Model of an ion on sidebands of two modes with a Stark term: lowest level of a sector

A doublet (σz = ±1, σ₊ = σ₋† = |↑⟩⟨↓|) couples to untruncated oscillators a and b. In units of a's quantum,
H = a†a + b†b + 0.25σz + 0.5σz a†a + 0.4(a²σ₊ + a†²σ₋) + 0.6(b†σ₊ + bσ₋).
Enclose the lowest energy E among the states that H connects to |0,0,↑⟩ (no quanta in a, none in b).

Bounds are rounded outwards (lower ones down, upper ones up). Gaps, misses and percentage errors come from the printed numbers.

bσ₋ annihilates |0,0,↑⟩, and a†²σ₋ and b†σ₊ alternately generate |0,0,↑⟩, |2,0,↓⟩, |2,1,↑⟩, |4,1,↓⟩, |4,2,↑⟩, …. In this chain d(n) = ⟨n|H|n⟩ and β(n) = ⟨n−1|H|n⟩², counting sites from 0.
|2j,j,↑⟩: d(2j) = 2j + j + 0.25 + 0.5(2j) = 4j + 0.25, β(2j) = 0.36j.
|2j+2,j,↓⟩: d(2j+1) = (2j+2) + j − 0.25 − 0.5(2j+2) = 2j + 0.75, β(2j+1) = 0.16(2j+2)(2j+1).
Thus d = 0.25, 0.75, 4.25, 2.75, 8.25, 4.75, 12.25, 6.75, … and β = 0, 0.32, 0.36, 1.92, 0.72, 4.8, 1.08, 8.96, ….

For any weight q > 0, a link can lower the energy by at most qψ(n)² + (β/q)ψ(n−1)², by a completed square. So H ≥ diag R, with R(n) = d(n) − q(n) − β(n+1)/q(n+1) and q(0) = 0. The weights q(2j) = 3.2j and q(2j+1) = 0.4(2j+2) give
R(2j) = 4j + 0.25 − 3.2j − 0.4(2j+1) = −0.15,
R(2j+1) = 2j + 0.75 − 0.4(2j+2) − 0.1125 = 1.2j − 0.1625.
So R = −0.15, −0.1625, −0.15, 1.0375, −0.15, … and E ≥ R(1) = −0.1625.

Now keep sites 0 to 3 exact. For the tail, q(2j) = 3.2j and q(2j+1) = 0.64(2j+2) give
R(2j) = 4j + 0.25 − 3.2j − 0.25(2j+1) = 0.3j,
R(2j+1) = 2j + 0.75 − 0.64(2j+2) − 0.1125 = 0.72j − 0.6425.
Beyond site 3, R(n) ≥ R(4) = 0.6 ≥ x = −0.151, so there the pivots of H − x, eliminated inwards by p(n) = d(n) − x − β(n+1)/p(n+1), are at least q(n). From q(4) = 6.4, rounding down:
p(3): 2.901 − 0.72/6.4 → 2.788
p(2): 4.401 − 1.92/2.788 → 3.712
p(1): 0.901 − 0.36/3.712 → 0.804
p(0): 0.401 − 0.32/0.804 → 0.002
All are positive, so E ≥ −0.151. The state ψ = (20, −14, 2, −1) has Σψ² = 601 and Σdψ² = 100 + 147 + 17 + 2.75 = 266.75, and the links subtract 2(280√0.32 + 28√0.36 + 2√1.92) ≥ 355.92, so ⟨H⟩ ≤ (266.75 − 355.92)/601 ≤ −0.148.

The coupling lowers the level by S = d(0) − E ≈ 0.399. Each row is a separate certificate, whose pivots keep more digits than the worked ones.
last site kept | lower (pivots) | upper (chain cut there) | gap/S | time
1 | −0.155 | −0.118 | 0.093 | 3 ms
2 | −0.1496 | −0.1440 | 0.014 | 3 ms
3 | −0.14902 | −0.14878 | 6.0e-4 | 3 ms
4 | −0.148989 | −0.148957 | 8.0e-5 | 3 ms
5 | −0.14898148 | −0.14898084 | 1.6e-6 | 4 ms
6 | −0.148981411 | −0.148981328 | 2.1e-7 | 3 ms

The bound −0.1625 misses by 3.4% of S, of which 81% is ⟨R⟩ − R(1) and 19% the dropped squares. Uncertified, ⟨a†a⟩ ≈ 0.683, ⟨b†b⟩ ≈ 0.0107 and ⟨σz⟩ ≈ 0.339.

Second-order perturbation theory about site 0 gives 0.25 − 0.32/0.5 ≈ −0.390, which is too low by 60% of S. Fourth order adds (0.32/0.5²)(0.32/0.5 − 0.36/4) ≈ 0.704, and the sum, 0.314, is too high by 116% of S.

With the couplings scaled by λ, new round weights, and the miss and S taken from each row's upper bound:
λ | bound from the least R | E | its miss/S
0.25 | 0.21000 | [0.21240, 0.21241] | 6.4%
0.5 | 0.0900 | [0.1185, 0.1186] | 22%
1.5 | −0.5740 | [−0.4813, −0.4812] | 13%
2 | −1.250 | [−0.900, −0.899] | 31%
3 | −4.49 | [−2.96, −2.95] | 48%